3-state Potts model on the triangular lattice, with J₁, J₂, J₃, J₄ and J₆

The infinite triangular lattice consists of the integer points (x, y), with metric R² = x² + xy + y². Each site has one of 3 colours s, and H = Σ J δ(sᵢ, sⱼ), counting each pair once, with couplings labelled by symmetry class.

class | R² | example | pairs per site
1 | 1 | (0,0) to (1,0) | 3
2 | 3 | (0,0) to (1,1) | 3
3 | 4 | (0,0) to (2,0) | 3
4 | 7 | (0,0) to (2,1) | 6
6 | 12 | (0,0) to (2,2) | 3

Bound the ground-state energy per site, E₀, for (J₁, J₂, J₃, J₄, J₆) = (−20, 2, 1, 2, 1), (3, 2, 1, 1, −1) and (12, 2, 9, 3, 10).

With spatial averages P = ⟨δ(sᵢ, sⱼ)⟩, the energy per site is E = 3J₁P₁ + 3J₂P₂ + 3J₃P₃ + 6J₄P₄ + 3J₆P₆. An inequality that holds in every state of a small cluster can be averaged over all the cluster's symmetry images. That makes it a linear constraint on these moments in any configuration, periodic or not. Below, a, b, c, … are the values on a cluster's sites, in order, and brackets give the classes of their pairs. Each step adds a constraint that the last optimum violates, and minimizes E again. The steps were picked from a wider search, with the final certificate known.

For (−20, 2, 1, 2, 1), E = −60P₁ + 6P₂ + 3P₃ + 12P₄ + 3P₆. Term by term, E ≥ −60 at the moments (P₁, P₂, P₃, P₄, P₆) = (1, 0, 0, 0, 0).
On the triangle a (0,0), b (1,0), c (1,1) [ab, bc in class 1; ac in 2], weights 1, −1, 1 give ⟨Σ N²⟩ = 3 − 4P₁ + 2P₂ ≥ 1, or L₁ = 1 − 2P₁ + P₂ ≥ 0. Here N is the total weight of the sites of one colour, and 3 integers with a given sum have the least Σ N² when as equal as possible. It was −1 at the last optimum; now linear programming gives E ≥ −54 at (1, 1, 0, 0, 0).
On the triangle a (0,0), b (1,0), c (2,1) [ab in 1; bc in 2; ac in 4], weights 1, −1, 1 give ⟨Σ N²⟩ = 3 − 2P₁ − 2P₂ + 2P₄ ≥ 1, or L₂ = 1 − P₁ − P₂ + P₄ ≥ 0. It was −1; now E ≥ −42 at (1, 1, 0, 1, 0).
On (0,0), (1,0), (2,0) [ab, bc in 1; ac in 3], weights 1, −1, 1 give ⟨Σ N²⟩ = 3 − 4P₁ + 2P₃ ≥ 1, or L₃ = 1 − 2P₁ + P₃ ≥ 0. It was −1; now E ≥ −39 at (1, 1, 1, 1, 0).
On (−2,0), (0,0), (0,2) [ab, bc in 3; ac in 6], weights 1, −1, 1 give ⟨Σ N²⟩ = 3 − 4P₃ + 2P₆ ≥ 1, or L₄ = 1 − 2P₃ + P₆ ≥ 0. It was −1; now E ≥ −75/2 at (3/4, 1/2, 1/2, 1/4, 0).
On the centred triangle a (2,−2), b (−2,0), c (0,0), d (0,2) [ac, bc, cd in 3; ab, ad, bd in 6], weights 1, 1, −1, 1 give ⟨Σ N²⟩ = 4 − 6P₃ + 6P₆ ≥ 1+1, or L₅ = 1 − 3P₃ + 3P₆ ≥ 0. It was −1/2; now E ≥ −37 at (5/6, 2/3, 2/3, 1/2, 1/3).
The certificate is E + 37 = 18L₁ + 12L₂ + 6L₃ + L₅, in which no term is negative. From above, a search of periodic cells suggests colour 1 where y ≡ 0, 1, 2, 3 mod 8; otherwise colour 2 (8-site cell). Per cell 20 of 24, 16 of 24, 16 of 24, 24 of 48 and 8 of 24 pairs are alike, which matches the optimum, so E₀ = −37.
Relative to the ordering energy (a uniformly random configuration’s energy minus this one’s), −12 + 37 = 25, the gap went 92%, 68%, 20%, 8.0%, 2.0%, 0, and dropping one constraint reopens it to 68% (L₁), 44% (L₂), 20% (L₃) or 2.0% (L₅). For general couplings the multipliers are 3J₂ + 6J₄ on L₁, 6J₄ on L₂, (−3J₁ − 6J₂ − 18J₄)/2 on L₃, (−3J₁ − 6J₂ − 6J₃ − 18J₄ − 6J₆)/2 on L₄ and (J₁ + 2J₂ + 2J₃ + 6J₄ + 4J₆)/2 on L₅. Varying J₂ alone, the proof holds for 1 ≤ J₂ ≤ 2. Below 1 the structure is beaten by colour 1 everywhere, with moments (1, 1, 1, 1, 1). Above 2 it is beaten by colour 1 where y ≡ 0, 1, 2 mod 9; colour 2 for 3, 4, 5; otherwise colour 3 (9-site cell), with moments (7/9, 5/9, 5/9, 1/3, 2/9).

For (3, 2, 1, 1, −1), E = 9P₁ + 6P₂ + 3P₃ + 6P₄ − 3P₆. With L₁ to L₅, E ≥ −3 at (0, 0, 0, 0, 1).
On the centred triangle a (1,−1), b (−1,0), c (0,0), d (0,1) [ac, bc, cd in 1; ab, ad, bd in 2], unit weights give ⟨Σ N²⟩ = 4 + 6P₁ + 6P₂ ≥ 4+1+1, or L₆ = −1 + 3P₁ + 3P₂ ≥ 0. It was −1; now E ≥ −1 at (0, 1/3, 0, 0, 1).
On a (1,0), b (2,0), c (−1,1), d (0,3) [ab in 1; ac in 2; ad, bc, bd, cd in 4], unit weights give ⟨Σ N²⟩ = 4 + 2P₁ + 2P₂ + 8P₄ ≥ 4+1+1, or L₇ = −1 + P₁ + P₂ + 4P₄ ≥ 0. It was −2/3; now E ≥ 0 at (0, 1/3, 0, 1/6, 1).
On the rhombus a (0,0), b (1,0), c (0,1), d (1,1) [ab, ac, bc, bd, cd in 1; ad in 2], unit weights give ⟨Σ N²⟩ = 4 + 10P₁ + 2P₂ ≥ 4+1+1, or L₈ = −1 + 5P₁ + P₂ ≥ 0. It was −2/3; now E ≥ 1/2 at (1/6, 1/6, 0, 1/6, 1).
On the rectangle a (0,0), b (2,0), c (−1,2), d (1,2) [ac, bd in 2; ab, cd in 3; ad, bc in 4], unit weights give ⟨Σ N²⟩ = 4 + 4P₂ + 4P₃ + 4P₄ ≥ 4+1+1, or L₉ = −1 + 2P₂ + 2P₃ + 2P₄ ≥ 0. It was −1/3; now E ≥ 1 at (1/6, 1/6, 1/6, 1/6, 1).
On a (2,−1), b (−1,0), c (0,0), d (1,0), e (−1,1), f (0,1), g (1,1), k (0,2) [ad, bc, be, cd, ce, cf, df, dg, ef, fg, fk, gk in 1; ac, ag, bf, cg, de, dk, ek in 2; af, bd, ck, eg in 3; ab, ae, ak, bg, bk in 4], unit weights give ⟨Σ N²⟩ = 8 + 24P₁ + 14P₂ + 8P₃ + 10P₄ ≥ 9+9+4, or L₁₀ = −7 + 12P₁ + 7P₂ + 4P₃ + 5P₄ ≥ 0. It was −7/3; now E ≥ 243/94 at (19/47, 0, 33/94, 7/47, 1).
On (0,0), (1,0), (2,2) [ab in 1; bc in 4; ac in 6], weights −1, 1, 1 give ⟨Σ N²⟩ = 3 − 2P₁ + 2P₄ − 2P₆ ≥ 1, or L₁₁ = 1 − P₁ + P₄ − P₆ ≥ 0. It was −12/47; now E ≥ 11/4 at (1/6, 1/6, 3/4, 1/6, 1).
The certificate is E − 11/4 = (1/8)L₆ + (3/8)L₇ + (3/4)L₁₀ + (3/4)L₁₁ + (9/4)(1 − P₆). Take colour 1 at (0,0), (2,0), (2,1), (0,2); colour 2 at (1,0), (3,0), (0,1), (1,2); otherwise colour 3, with periods (2,2), (−2,4) (12-site 2√3×2√3 cell). Per cell 6 of 36, 6 of 36, 27 of 36, 12 of 72 and 36 of 36 pairs are alike, which matches the optimum, so E₀ = 11/4.
Relative to the ordering energy, 7 − 11/4 = 17/4, the gap went 135%, 88%, 65%, 53%, 41%, 3.9%, 0, and dropping one constraint reopens it to 1.2% (L₆), 41% (L₁₀) or 3.9% (L₁₁). Dropping just L₇ costs nothing. As P₂ = 1/6 + (5/12)L₆ − (1/4)L₇ + L₁₁ − (1 − P₆), any configuration within ε of E₀ has 1/6 − (2/3)ε ≤ P₂ ≤ 1/6 + (10/3)ε.

For (12, 2, 9, 3, 10), E = 36P₁ + 6P₂ + 27P₃ + 18P₄ + 30P₆. With L₁ to L₁₁, E ≥ 6 at (0, 1, 0, 0, 0).
On the sites of L₅, unit weights give ⟨Σ N²⟩ = 4 + 6P₃ + 6P₆ ≥ 4+1+1, or L₁₂ = −1 + 3P₃ + 3P₆ ≥ 0. It was −1; now E ≥ 15 at (0, 1, 1/3, 0, 0).
On a (0,−2), b (1,0), c (2,0), d (−2,2) [bc in 1; ab, bd in 4; ac, ad, cd in 6], unit weights give ⟨Σ N²⟩ = 4 + 2P₁ + 4P₄ + 6P₆ ≥ 4+1+1, or L₁₃ = −1 + P₁ + 2P₄ + 3P₆ ≥ 0. It was −1; now E ≥ 16 at (0, 1, 0, 0, 1/3).
On a (0,−2), b (0,0), c (1,0), d (2,0), e (−2,2) [bc, cd in 1; ab, bd, be in 3; ac, ce in 4; ad, ae, de in 6], unit weights give ⟨Σ N²⟩ = 5 + 4P₁ + 6P₃ + 4P₄ + 6P₆ ≥ 4+4+1, or L₁₄ = −2 + 2P₁ + 3P₃ + 2P₄ + 3P₆ ≥ 0. It was −1; now E ≥ 361/16 at (23/176, 61/176, 51/176, 65/176, 23/528).
On the centred hexagon a (1,0), b (2,0), c (0,1), d (1,1), e (2,1), f (0,2), g (1,2) [ab, ac, ad, bd, be, cd, cf, de, df, dg, eg, fg in 1; ae, af, bc, bg, cg, ef in 2; ag, bf, ce in 3], weights 1, 1, 1, 2, 1, 1, 1 give ⟨Σ N²⟩ = 10 + 36P₁ + 12P₂ + 6P₃ ≥ 9+9+4, or L₁₅ = −2 + 6P₁ + 2P₂ + P₃ ≥ 0. It was −41/176; now E ≥ 301/13 at (1/13, 8/13, 4/13, 11/26, 1/39).
On the centred triangle a (0,0), b (3,0), c (1,1), d (0,3) [ac, bc, cd in 2; ab, ad, bd in a further class 5, with R² = 9], weights 1, 1, −1, 1 give ⟨Σ N²⟩ = 4 − 6P₂ + 6P₅ ≥ 1+1, or 1 − 3P₂ + 3P₅ ≥ 0. On a (2,−2), b (−2,0), c (1,0), d (0,2) [ac, cd in 2; bc in 5; ab, ad, bd in 6], weights 1, 1, −1, 1 give ⟨Σ N²⟩ = 4 − 4P₂ + 6P₆ − 2P₅ ≥ 1+1, or 1 − 2P₂ + 3P₆ − P₅ ≥ 0. Adding these two with weights 1 and 3 cancels P₅ and leaves L₁₆ = 4 − 9P₂ + 9P₆ ≥ 0. It was −17/13; now E ≥ 1325/57 at (7/57, 83/171, 50/171, 43/114, 7/171).
The certificate is E − 1325/57 = (15/19)L₁₂ + (36/19)L₁₃ + (135/19)L₁₄ + (63/19)L₁₅ + (4/57)L₁₆. Take colour 1 at (2,−1), (4,−1), (−1,0), (0,0), (1,1), (3,1), (0,2), (4,2), (1,3), (4,3), (−1,4), (1,4); colour 2 at (−1,−1), (1,−1), (2,0), (4,0), (−1,1), (2,1), (−1,2), (3,2), (0,3), (2,3), (3,4), (4,4); otherwise colour 3, with periods (6,0), (0,6) (36-site 6×6 cell). Per cell 15 of 108, 45 of 108, 36 of 108, 93 of 216 and 0 of 108 pairs are alike, and the moments are (5/36, 5/12, 1/3, 31/72, 0), so 1325/57 ≤ E₀ ≤ 97/4. The gap, (135/19)·(5/36) + (4/57)·(1/4) = 229/228, comes from L₁₄ = 5/36 and L₁₆ = 1/4. The search did not close it.
Relative to the ordering energy, 39 − 97/4 = 59/4, the gap went 124%, 63%, 56%, 11%, 7.4%, 6.8%, and dropping one constraint widens it to 7.5% (L₁₂), 8.5% (L₁₃), 33% (L₁₄), 11% (L₁₅) or 7.4% (L₁₆). The simpler choice of colour 1 where 3x − y ≡ 0, 2, 5, 7 mod 12; colour 2 for 1, 3, 8, 10; otherwise colour 3 (12-site cell) has moments (1/12, 2/3, 1/6, 1/4, 1/3), so the certificate's nonzero terms are L₁₂ = 1/2, L₁₃ = 7/12, L₁₄ = 1/6 and L₁₆ = 1, and it lies (15/19)·(1/2) + (36/19)·(7/12) + (135/19)·(1/6) + (4/57)·1 = 157/57 above the lower bound.

The searches whose results were kept took 0.8 s.